Building Bazley's bound for ¹A′, ³A′ and ³A″ in BHe₂⁷⁺ (isosceles triangle with apex angle 120°, R = 0.8 bohr)

Two electrons move in the continuum around fixed nuclei: B and He(2) are each a distance R from He(1), at an angle of 120°, where R = 0.8. In atomic units Ĥ = h₁ + h₂ + 1/r₁₂, with h = −∇²/2 − 5/r_B − 2/r_He(1) − 2/r_He(2). Energies omit the nuclear repulsion, 4/0.8 + 10/0.8 + 10/1.3856 ≈ 24.717. The point group is Cs, with B at (0.47, 0, 0), He(1) at (−0.29, −0.26, 0) and He(2) at (−0.89, 0.26, 0). In each of the sectors ¹A′ (totally symmetric), ³A′ and ³A″ (transforming like z), the levels are E₀ ≤ E₁ ≤ …, with each multiplet counted once. Which configurations carry the lower bound on E₀?

Bounds are rounded outwards (lower ones down, upper ones up). Gaps and percentages come from the printed numbers.

The states of h below −3.24 are counted by the eigenvalues above 1 of its Birman–Schwinger kernel. Expanding that in 1518 Sturmians, with a bound on the rest, shows that eigenvalue number 14 is at most 0.962, so there are only 13: 9×a′ + 4×a″. Gaussian orbitals |i⟩ approximate those, and 5×a′ + 2×a″ more, marked °, allow for correlation. Bounds on their residuals prove h ≥ Σ eᵢ|i⟩⟨i| − 3.24(1 − P), where P projects on all 20. These are the main ones used below, with their radius about the centre of charge, their mean inverse distance from each kind of centre (which shows where they sit) and their e:

orbital | √⟨r²⟩ | ⟨1/r_B⟩ | ⟨1/r_He(1)⟩ | ⟨1/r_He(2)⟩ | e
1a′ | 0.561 | 4.93 | 1.32 | 0.74 | −16.522
2a′ | 0.718 | 1.39 | 2.45 | 1.53 | −9.608
3a′ | 0.949 | 1.21 | 1.39 | 1.33 | −6.977
1a″ | 0.943 | 1.37 | 1.15 | 0.79 | −6.575
4a′ | 1.1 | 1.23 | 1.13 | 1.36 | −5.905
5a′ | 1.3 | 1.37 | 0.82 | 0.81 | −5.572
2a″ | 1.3 | 0.90 | 0.92 | 0.91 | −4.379
7a′ | 1.6 | 0.79 | 0.94 | 0.74 | −4.174
4a″ | 2.0 | 0.70 | 0.65 | 0.51 | −3.367
10a′° | 1.2 | 1.39 | 1.14 | 1.92 | −2.700
11a′° | 1.1 | 3.93 | 1.08 | 0.95 | −2.222
13a′° | 1.1 | 2.07 | 1.66 | 0.87 | −1.676
5a″° | 1.2 | 1.65 | 1.36 | 0.86 | −1.604
14a′° | 1.4 | 1.61 | 1.46 | 1.11 | −0.829
6a″° | 1.4 | 1.76 | 1.18 | 0.71 | −0.806

Without repulsion a configuration has its bare energy, the sum of its e. A state with an electron outside P is only known to lie above −16.522 − 3.24 = −19.762, a ceiling on every bound from these orbitals. Bazley's projection restores part of the repulsion: by Cauchy–Schwarz, 1/r₁₂ is at least the operator that is (Q r₁₂ Q)⁻¹ on a set Q of configurations and 0 elsewhere, so that replacement lowers every level. A bound is set either by an eigenvalue of the matrix inside Q or by something left outside. Q starts from the lowest configuration. Each later step adds the lowest one outside if that holds the bound down, and otherwise the one that gains most at that step. The first few give a certificate: with their bare energies D on a diagonal and a rounded matrix M ≥ Q r₁₂ Q, completing squares in D + M⁻¹ − x leaves as many negative ones as there are eigenvalues below x. That is done with the exact M⁻¹ and shown rounded, without terms under 0.0005, and rounding M and x can leave it a little below the table's row for the same configurations. The conclusions use each table's last row, and not these short certificates.

¹A′ has 14·15/2 (a′⊗a′) + 6·7/2 (a″⊗a″) = 126 configurations. From above, 256 correlated Gaussians give −30.1295, which leaves 2.9145 to recover from bare (1a′)².

added to Q | its bare energy | bound set by | E₀ ≥ | recovered
(1a′)² | −16.522 − 16.522 = −33.044 | Q's matrix | −30.801 | 77.0%
1a′ 5a′ | −16.522 − 5.572 = −22.094 | Q's matrix | −30.748 | 78.8%
1a′ 11a′° | −16.522 − 2.222 = −18.744 | Q's matrix | −30.657 | 81.9%
1a′ 2a′ | −16.522 − 9.608 = −26.130 | Q's matrix | −30.590 | 84.2%
1a′ 14a′° | −16.522 − 0.829 = −17.351 | Q's matrix | −30.579 | 84.6%
1a′ 7a′ | −16.522 − 4.174 = −20.696 | Q's matrix | −30.568 | 85.0%
1a′ 13a′° | −16.522 − 1.676 = −18.198 | Q's matrix | −30.559 | 85.3%
all 126 |  | Q's matrix | −30.429 | 89.7%

For the first three, with x = −30.665:

rows of M | rows of M⁻¹, to four decimals | diagonal of D + M⁻¹ − x
0.447  −0.113  −0.093 | 2.4022  0.3490  0.3692 | 0.0232
−0.113  1.128  −0.331 | 0.3490  1.0421  0.4111 | 9.6131
−0.093  −0.331  0.918 | 0.3692  0.4111  1.2750 | 13.1960

The quadratic form is about 13.196(v₃ + 0.028v₁ + 0.031v₂)² + 9.600(v₂ + 0.035v₁)² + 0.0010v₁². Outside Q nothing is below 1a′ 2a′ at −26.130, so E₀ ≥ −30.665, against the table's −30.657.

³A′ has 14·13/2 (a′⊗a′) + 6·5/2 (a″⊗a″) = 106 configurations. From above, 256 correlated Gaussians give −25.0223, which leaves 1.1077 to recover from bare 1a′ 2a′.

added to Q | its bare energy | bound set by | E₀ ≥ | recovered
1a′ 2a′ | −16.522 − 9.608 = −26.130 | Q's matrix | −25.144 | 89.0%
1a′ 4a′ | −16.522 − 5.905 = −22.427 | Q's matrix | −25.117 | 91.5%
2a′ 4a′ | −9.608 − 5.905 = −15.513 | Q's matrix | −25.108 | 92.3%
2a′ 10a′° | −9.608 − 2.700 = −12.308 | Q's matrix | −25.103 | 92.7%
1a′ 3a′ | −16.522 − 6.977 = −23.499 | Q's matrix | −25.097 | 93.3%
1a′ 7a′ | −16.522 − 4.174 = −20.696 | Q's matrix | −25.093 | 93.6%
1a′ 10a′° | −16.522 − 2.700 = −19.222 | Q's matrix | −25.088 | 94.1%
all 106 |  | Q's matrix | −25.052 | 97.3%

For the first three, with x = −25.109:

rows of M | rows of M⁻¹, to four decimals | diagonal of D + M⁻¹ − x
1.014  −0.204  −0.110 | 1.0310  0.1770  0.0847 | 0.0100
−0.204  1.176  0.025 | 0.1770  0.8811  −0.0020 | 3.5631
−0.110  0.025  1.286 | 0.0847  −0.0020  0.7849 | 10.3809

The quadratic form is about 10.381(v₃ + 0.008v₁)² + 3.563(v₂ + 0.050v₁)² + 0.0005v₁². Outside Q nothing is below 1a′ 3a′ at −23.499, so E₀ ≥ −25.109, against the table's −25.108.

³A″ has 14·6 (a′⊗a″) = 84 configurations. From above, 256 correlated Gaussians give −21.9235, which leaves 1.1735 to recover from bare 1a′ 1a″.

added to Q | its bare energy | bound set by | E₀ ≥ | recovered
1a′ 1a″ | −16.522 − 6.575 = −23.097 | Q's matrix | −22.068 | 87.7%
1a′ 4a″ | −16.522 − 3.367 = −19.889 | Q's matrix | −22.044 | 89.7%
1a′ 6a″° | −16.522 − 0.806 = −17.328 | Q's matrix | −22.018 | 91.9%
1a′ 2a″ | −16.522 − 4.379 = −20.901 | Q's matrix | −22.003 | 93.2%
1a″ 5a′ | −6.575 − 5.572 = −12.147 | Q's matrix | −21.996 | 93.8%
1a′ 5a″° | −16.522 − 1.604 = −18.126 | Q's matrix | −21.989 | 94.4%
1a″ 11a′° | −6.575 − 2.222 = −8.797 | Q's matrix | −21.986 | 94.7%
all 84 |  | Q's matrix | −21.953 | 97.5%

For the first three, with x = −22.019:

rows of M | rows of M⁻¹, to four decimals | diagonal of D + M⁻¹ − x
0.972  −0.225  −0.125 | 1.0963  0.1831  0.1956 | 0.0183
−0.225  1.854  −0.474 | 0.1831  0.6338  0.2826 | 2.7638
−0.125  −0.474  1.144 | 0.1956  0.2826  1.0126 | 5.7036

The quadratic form is about 5.704(v₃ + 0.034v₁ + 0.050v₂)² + 2.750(v₂ + 0.063v₁)² + 0.0007v₁². Outside Q nothing is below 1a′ 2a″ at −20.901, so E₀ ≥ −22.019, against the table's −22.018.

Taking out of the full Q every configuration with an orbital of one symmetry lowers the bounds by:

orbitals | ¹A′ | ³A′ | ³A″
a′ | 2.615 (to bare (1a′)²) | 1.078 (to bare 1a′ 2a′) | 1.144 (to bare 1a′ 1a″)
a″ | 0.031 | 0.004 | 1.144 (to bare 1a′ 1a″)

The full bounds took 9.9 s. In the vector that attains each (uncertified), the slack comes from the projected repulsion and from replacing h by e. Those two parts reach from the unrounded bound up to that vector's own true energy, and so need not add up to the gap to the Gaussians' upper bound. That gap is also given relative to the ionization energy (the ion's ground energy, from a separate trial function, less this level's upper bound: −16.520 + 30.129 = 13.609 for ¹A′, −16.520 + 25.022 = 8.502 for ³A′, −16.520 + 21.923 = 5.403 for ³A″).

sector | leading weights | true − projected repulsion | ⟨h₁ + h₂⟩ − bare | gap
¹A′ | (1a′)² 0.992, 1a′ 2a′ 0.0038, 1a′ 5a′ 0.0019 | 2.8483 − 2.5360 = 0.3123 | 0.0145 | 0.2995 (2.2%)
³A′ | 1a′ 2a′ 0.993, 1a′ 4a′ 0.0030, 1a′ 3a′ 0.0019 | 1.0808 − 1.0539 = 0.0269 | 0.0057 | 0.0297 (0.35%)
³A″ | 1a′ 1a″ 0.985, 1a′ 2a″ 0.0081, 1a′ 4a″ 0.0046 | 1.1242 − 1.0975 = 0.0267 | 0.0096 | 0.0295 (0.55%)